Rydberg blockade on a 35-site patch of the triangular lattice, at detuning Δ = 6

35 atoms sit on a triangular grid of spacing 1 (dots are empty):
 .   .   1   .   2   .   .
   .   3   4   5   6   .
 .   7   8   9  10  11   .
  12  13  14  15  16  17
18  19  20  21  22  23  24
  25  26  27  28  29  30
 .  31  32  33  34  35   .
A radius of 1.9 blockades 149 pairs. No such pair may be doubly excited. In units of half the Rabi frequency, H = −Σ σˣᵢ − Δk on the allowed configurations, where k counts excited atoms and Δ = 6. Bound the lowest energy E₀.

Bounds, including those on Hψ/ψ, ⟨k⟩ and the cliques' levels, are rounded outwards (lower ones down, upper ones up). Widths come from the printed bounds.

Keeping the blockade only inside the cliques {1}, {2,5,6,10}, {3,4,7,8}, {9,13,14,21}, {11,15,16}, {12,19,20,25}, {17,23,24,30}, {18}, {22}, {26,27,31,32}, {28,29,34,35}, {33} enlarges the space, which can only lower the energy. Each clique is then a superatom whose drive grows as √size, with lowest level −(6 + √(36 + 4×4))/2 > −6.606, −(6 + √(36 + 4×3))/2 > −6.465 and −(6 + √(36 + 4×1))/2 > −6.163, so E₀ ≥ −7×6.606 − 6.465 − 4×6.163 = −77.359.

Off-diagonal elements are ≤ 0, so E₀ ≥ min Hψ/ψ for any ψ > 0 (Barta). The N(k) configurations with k excitations leave at most F(k) atoms free to be excited. Take ψ = 2.2ᵏ. Then Hψ/ψ (last column) is lowest for an excited set that leaves the most free:
k | N | such a set | its free atoms | F | −k/2.2 − 6k − 2.2F ≥
0 | 1 | {} | {1…35} | 35 | −77
1 | 35 | {1} | {2,6,7,9…35} | 30 | −72.46
2 | 446 | {1,2} | {7,9,11…35} | 27 | −72.31
3 | 2653 | {1,2,7} | {9,11,15,16,17,18,20…35} | 22 | −67.77
4 | 7925 | {1,2,7,18} | {9,11,15,16,17,20…24,27…35} | 19 | −67.62
5 | 12,246 | {1,2,7,18,31} | {9,11,15,16,17,20…24,28,29,30,33,34,35} | 16 | −67.48
6 | 10,102 | {1,2,7,9,11,18} | {20,22,24,27…35} | 12 | −65.13
7 | 4691 | {1,2,7,9,18,20,31} | {11,17,22,23,24,29,30,33,34,35} | 10 | −67.19
8 | 1351 | {1,2,7,9,11,18,20,31} | {22,24,29,30,33,34,35} | 7 | −67.04
9 | 332 | {1,2,7,9,11,18,20,24,31} | {22,33,34,35} | 4 | −66.9
10 | 74 | {1,2,7,9,11,18,20,22,24,31} | {33,35} | 2 | −68.95
11 | 12 | {1,2,7,9,11,18,20,22,24,31,33} | {35} | 1 | −73.2
12 | 1 | {1,2,7,9,11,18,20,22,24,31,33,35} | {} | 0 | −77.46
So this ψ gives E₀ ≥ −77.46. From above, ψ = 6.6ᵏ weights the rows by N×43.56ᵏ, mostly k = 10 (3.0%), k = 11 (20.9%) and k = 12 (75.8%). The unrounded weights give ⟨k⟩ ≥ 11.7215, so E₀ ≤ −(6 + 2/6.6)⟨k⟩ ≤ −73.88.

Now let ψ be any function of k. Barta gives E₀ ≥ −73.98 if every ratio r(k) = ψ(k+1)/ψ(k) has F(k)r(k) ≤ 73.98 − 6k − k/r(k−1). Rounding each down:
  r(0) = 73.98/35 → 2.113
  r(1) = (73.98 − 6 − 1/2.113)/30 → 2.25
  r(2) = (73.98 − 12 − 2/2.25)/27 → 2.262
  r(3) = (73.98 − 18 − 3/2.262)/22 → 2.484
  r(4) = (73.98 − 24 − 4/2.484)/19 → 2.545
  r(5) = (73.98 − 30 − 5/2.545)/16 → 2.625
  r(6) = (73.98 − 36 − 6/2.625)/12 → 2.974
  r(7) = (73.98 − 42 − 7/2.974)/10 → 2.962
  r(8) = (73.98 − 48 − 8/2.962)/7 → 3.325
  r(9) = (73.98 − 54 − 9/3.325)/4 → 4.318
  r(10) = (73.98 − 60 − 10/4.318)/2 → 5.832
  r(11) = (73.98 − 66 − 11/5.832)/1 → 6.093
and finally 73.98 − 72 − 12/6.093 ≈ 0.011 ≥ 0. This is a tridiagonal eigenproblem with squared off-diagonals (k+1)F(k) = 35, 60, 81, 88, 95, 96, 84, 80, 63, 40, 22, 12. Rayleigh's upper bound replaces F(k) by its mean (k+1)N(k+1)/N(k), giving 35, 2²×446/35 ≈ 51.0, 3²×2653/446 ≈ 53.5, 4²×7925/2653 ≈ 47.8, 5²×12246/7925 ≈ 38.6, 6²×10102/12246 ≈ 29.7, 7²×4691/10102 ≈ 22.8, 8²×1351/4691 ≈ 18.4, 9²×332/1351 ≈ 19.9, 10²×74/332 ≈ 22.3, 11²×12/74 ≈ 19.6, 12²×1/12 ≈ 12.0.

Barta's and Rayleigh's bounds, each optimized separately, with parameters counted after symmetry and widths relative to the 1.947343 that driving provably gains below −72:
  ψ(k), from the two tridiagonal eigenvalues (12 parameters): [−73.9722, −73.8903], 4.2%
  a factor per excited atom (19 parameters, 0.7 s): [−74.1270, −73.9473], 9.2%
  × a function of k (30 parameters, 0.7 s): [−73.94810, −73.94734], 0.039%
  × a factor per free atom (49 parameters, 6 s): [−73.947405, −73.947342], 0.0032%
  eigenvector (all 39,869 configurations): [−73.947344, −73.947343]

Eigenvectors also give E₀ ≥ −71.0275 at Δ = 5.75 and −76.8733 at 6.25. By concavity in Δ, the ground state's ⟨k⟩ lies between 4(73.947343 − 71.0275) = 11.679372 and 4(76.8733 − 73.947343) = 11.703828. So a measurement finds the one maximum independent set with probability ≥ ⟨k⟩ − 11 ≥ 0.679372 (numerically 0.73).